Completing the square for LiH₄⁶⁺ as a centred tetrahedron

Nucleus 1 (charge 3) is at the origin; nuclei 2–5 (charge 1) are 1 from the origin along (1,1,1), (1,−1,−1), (−1,1,−1) and (−1,−1,1). They are held fixed. An electron in ℝ³, at distances r₁, …, r₅ from them, has H = −½Δ − 3/r₁ − 1/r₂ − 1/r₃ − 1/r₄ − 1/r₅ in atomic units. We bound its ground energy E from below by an inequality that holds point by point.

Bounds are rounded outwards (lower ones down, upper ones up), and the proved floor on W also leaves a small margin. Gaps, and the percentages of them closed, come from the printed numbers.

For any real vector field F, ‖∇ψ + Fψ‖² ≥ 0 shows that E is at least the infimum of W = V + ½div F − ½|F|², V being H's potential. With unit vectors uᵢ pointing away from the nuclei, div uᵢ = 2/rᵢ. So F = 3u₁ + u₂ + u₃ + u₄ + u₅ cancels V exactly, but reaches |F| = 7 far away and proves only E ≥ −24.5.

The point group Td makes the sites within {2–5} equivalent. The distances are
site | to 1 | to 2 | to 3 | to 4 | to 5
1 | 0 | 1 | 1 | 1 | 1
2 | 1 | 0 | 1.63 | 1.63 | 1.63

Keep those cusps but let F = Σ fᵢuᵢ weaken with tᵢ = rᵢ/(rᵢ + 1.2). Then V + ½div F = Σ [(fᵢ − Zᵢ)/rᵢ + ½uᵢ·∇fᵢ], Zᵢ being the charges. Tuning the coefficients, and then searching among round ones nearby, gives
f₁ = 3 − 1.5t₁ + 7.5t₁² + 9.5t₁(t₂+t₃+t₄+t₅),
f₂ = 1 − 4t₂ − 8t₂² + 4.5t₂t₁ − 1.5t₂(t₃+t₄+t₅),
and the others by symmetry. Far away every t is 1, so Σ fᵢ = 47 + 4×(−11) = 3 and W = −4.5. At some nearer points, in floating point, with W from the two rounded columns before it:
point | all tᵢ | all fᵢ | V + ½div F | ½F² | W
midway 1–2 | 0.29 0.29 0.51 0.51 0.51 | 8.32 −1.16 −3.48 −3.48 −3.48 | −4.994 | 3.295 | −8.289
midway 2–3 | 0.32 0.40 0.40 0.54 0.54 | 9.14 −2.24 −2.24 −3.81 −3.81 | −4.364 | 4.262 | −8.626
1.2 beyond 2, seen from the centroid | 0.65 0.50 0.69 0.69 0.69 | 21.01 −3.10 −5.55 −5.55 −5.55 | −2.540 | 2.670 | −5.210
At a nucleus W stays finite, but can depend on the direction of approach: −8.65 at 1 and −7.60 ± 1.16 at 2. The lowest value that a search finds is −8.767, at the distances 1.0, 0.033, 1.7, 1.7, 1.7 from the nuclei. Points prove nothing between them, so interval arithmetic covers space, up to symmetry, with about 200000 boxes, and proves W ≥ −8.78 in all of them and beyond. Hence E ≥ −8.78.

W is concave in the coefficients, so tuning them is a convex problem. The proved floors below come from unrounded coefficients, tuned with a penalty on their size and a margin far away to spare boxes; the last column is the optimum without those, on sample points and uncertified. If ten million boxes give no proof, the penalty is raised, and the table counts only the last try. Gaps are measured from the top of −8.4842 ≤ E ≤ −8.4744, which 20 Sturmian shells give in 0.9 s.
terms in fᵢ | coefficients | E ≥ | gap/(−E) | boxes | time | optimum
tᵢ | 2 | −10.5 | 24% | 2000 | 1.2 s | −10.5
up to tᵢ² | 4 | −9.21 | 8.7% | 30000 | 0.8 s | −9.18
up to tᵢ⁴ | 8 | −8.92 | 5.3% | 30000 | 0.8 s | −8.82
up to tᵢ², tᵢtⱼ | 7 | −8.523 | 0.57% | 4000000 | 20 s | −8.517
up to tᵢ³, tᵢtⱼ | 9 | −8.523 | 0.57% | 9000000 | 48 s | −8.511
up to tᵢ⁴, tᵢtⱼ, tᵢ²tⱼ, tᵢtⱼ² | 17 | −8.501 | 0.31% | 2000000 | 12 s | −8.485
Row 5's own tuning proved only −8.567, so it shows the floor of an earlier field in its family.

From the optimum −9.18, two more powers of tᵢ close 51% of the gap, and the products tᵢtⱼ instead close 94%. Leaving out one product and its symmetric partners lowers the optimum −8.517 to −8.876 for t₁t₂ (1 apart) and −8.690 for t₂t₃ (1.63 apart).